Temple's bound for He₄H₃¹⁰⁺ as a piece of the triangular lattice

Nuclei 1–7, of charges 1, 1, 2, 2, 2, 2, 1, are fixed in the xy plane at (0,2), (1,1), (2,0), (2,2), (4,0), (5,1) and (7,1), with x in units of 0.3 and y in units of 0.3√3. An electron in ℝ³, at distances r₁, …, r₇ from them, has H = −½Δ − 1/r₁ − 1/r₂ − 2/r₃ − 2/r₄ − 2/r₅ − 2/r₆ − 1/r₇ in atomic units. We enclose its ground energy E from a trial function's mean ⟨H⟩ and variance σ².

Bounds are rounded outwards (lower ones down, upper ones up), and gaps come from the printed numbers. Each basis's ⟨H⟩ and Eckart's numerator are rounded up, and ρ and Eckart's denominator down.

The point group is Cs, and no two sites are equivalent. The distances, which the sums use unrounded, are
site | to 1 | to 2 | to 3 | to 4 | to 5 | to 6 | to 7 | others' charge/distance, summed | ⟨H⟩ in its 1s orbital
1 | 0 | 0.6 | 1.2 | 0.6 | 1.59 | 1.59 | 2.16 | 9.65 | −7.11
2 | 0.6 | 0 | 0.6 | 0.6 | 1.04 | 1.2 | 1.8 | 12.5 | −8.10
3 | 1.2 | 0.6 | 0 | 1.04 | 0.6 | 1.04 | 1.59 | 10.3 | −11.1
4 | 0.6 | 0.6 | 1.04 | 0 | 1.2 | 1.04 | 1.59 | 9.48 | −10.6
5 | 1.59 | 1.04 | 0.6 | 1.2 | 0 | 0.6 | 1.04 | 10.9 | −11.4
6 | 1.59 | 1.2 | 1.04 | 1.04 | 0.6 | 0 | 0.6 | 10.3 | −11.1
7 | 2.16 | 1.8 | 1.59 | 1.59 | 1.04 | 0.6 | 0 | 8.80 | −6.86

The ground state has no node, so the group leaves it unchanged, and all trial functions below are invariant too. If ρ is at most the next level of that symmetry, then ⟨(H−E)(H−ρ)⟩ ≥ 0, so E ≥ ⟨H⟩ − σ²/(ρ − ⟨H⟩) once ⟨H⟩ < ρ. Birman–Schwinger with N Sturmian shells on each of the 7 sites and a bounded tail certifies these floors under the first three such levels:
N | lowest | second | third | time
2 | −15.3 | −13.6 | −13.2 | 30 ms
4 | −13.6 | −11.1 | −10.3 | 50 ms
6 | −13.5 | −10.8 | −9.98 | 0.1 s
8 | −13.4 | −10.8 | −9.93 | 1.0 s
9 | −13.39 | −10.75 | −9.916 | 2.1 s
So take ρ = −10.8.

As a first trial function u, add up
−e^(−r₁²) + e^(−8r₁²);
3e^(−r₂²) + 3e^(−8r₂²);
−e^(−r₃²) + 8e^(−8r₃²);
4e^(−8r₄²);
2e^(−r₅²) + 10e^(−8r₅²);
3e^(−r₆²) + 7e^(−8r₆²);
−2e^(−r₇²) + e^(−8r₇²).
With T = −½Δ and V = T − H, normalized u has ⟨T⟩ = 3.55, ⟨V⟩ = 16.37, ‖Tu‖² = 42.6, 2⟨Tu,Vu⟩ = 163.7 and ⟨V²⟩ = 303.3. So ⟨H⟩ is in [−12.82, −12.81] and σ² = ‖Hu‖² − ⟨H⟩² ≈ 42.6 − 163.7 + 303.3 − 164.2, from unrounded integrals, is at most 18.1, which gives E ≥ −12.82 − 18.1/2.01 ≥ −21.9.

Now give each site Gaussians with exponents 0.2×2.5ʲ, j = 0–31 for s, 1–10 for p, 1–6 for d and 2–4 for f, and keep their combinations of that symmetry; the interval integrals take 28 s. Temple uses the Ritz vector, and Lehmann's bound is Temple's maximized over the basis, which grows in j or in angular momentum, whichever gives the smaller σ². The split is the percentage of σ² within 0.04 of a site, from 0.04 to 0.4, and beyond 0.4 (uncertified).
basis | size | ⟨H⟩ | σ² ≤ | split | Temple | Lehmann | its gap/(−E)
s, j≤3 | 28 | −13.01 | 14.0 | 34/51/15 | −19.4 | −18.7 | 43%
s, j≤6 | 49 | −13.19 | 7.43 | 64/22/14 | −16.3 | −16.0 | 21%
s, j≤10 | 77 | −13.19 | 3.06 | 33/34/33 | −14.5 | −14.4 | 9.0%
sp, j≤10 | 217 | −13.367 | 1.10 | 88/5/7 | −13.80 | −13.76 | 2.9%
sp, j≤15 | 252 | −13.3679 | 0.223 | 46/22/32 | −13.455 | −13.448 | 0.60%
spd, j≤15 | 378 | −13.3718 | 0.108 | 93/3/4 | −13.414 | −13.412 | 0.30%
spd, j≤20 | 413 | −13.37189 | 0.0181 | 58/19/23 | −13.3790 | −13.3780 | 0.046%
spd, j≤25 | 448 | −13.37189 | 0.00891 | 15/38/47 | −13.3754 | −13.3745 | 0.020%
spdf, j≤25 | 532 | −13.371994 | 0.00233 | 46/30/24 | −13.37290 | −13.37280 | 0.0060%
spdf, j≤31 | 574 | −13.371994 | 0.00138 | 8/50/42 | −13.37254 | −13.37244 | 0.0033%
In the last row Temple's bound is 0.00138/2.57 ≈ 0.00054 under ⟨H⟩, and beats the Sturmian floor −13.39.

Raising the top exponent from 186265 to 1.8×10⁷ divides σ² by 6.0 and lifts Temple's bound by 0.035, while the unrounded ⟨H⟩ moves by 2×10⁻⁸. A missing cusp costs variance in proportion to (charge × ψ)² at the site. The best ψ has |ψ| = 0.21 at {1}, |ψ| = 0.67 at {2}, |ψ| = 1.3 at {3}, |ψ| = 0.71 at {4}, |ψ| = 1.5 at {5}, |ψ| = 1.2 at {6} and |ψ| = 0.20 at {7}, which, counting every site, predicts shares of <1%, 2%, 28%, 8%, 37%, 24% and <1%; within 0.04 of the sites, the row spd, j≤15 has <1%, 2%, 27%, 8%, 39%, 23% and <1%.

Leaving out some of the 574 functions moves the two unrounded bounds as follows:
left out | ⟨H⟩ rises by | Lehmann falls by
j>10 | 1.9×10⁻⁵ | 0.34
exponents up to 0.5 | 1.1×10⁻⁵ | 9.3×10⁻⁵
p | 0.0015 | 0.041
d | 0.00040 | 0.0081
f | 0.00010 | 0.0016
those on {1} | 0.00022 | 0.0042
those on {2} | 0.0025 | 0.023
those on {3} | 0.026 | 0.32
those on {4} | 0.0097 | 0.019
those on {5} | 0.044 | 0.14
those on {6} | 0.027 | 0.069
those on {7} | 0.00023 | 0.0065

The second level's floor from N = 2, −13.6, is under E itself and can't serve as ρ. With ρ = −11.1 from N = 4, Temple's last gap would be 0.00061 in place of 0.00054. Lehmann's method with two levels under ρ = −9.92 gives E ≥ −13.37232. Its floor for the second level of this symmetry, with the second Ritz value, puts that level in [−10.72328, −10.72265], which is [2.64871, 2.64967] above E. By Eckart's inequality, at most (⟨H⟩ − E)/(ρ − E) ≤ 0.00033/2.57 ≤ 0.00013 of the last Ritz vector's squared norm lies outside the true state. Altogether −13.37232 ≤ E ≤ −13.371994.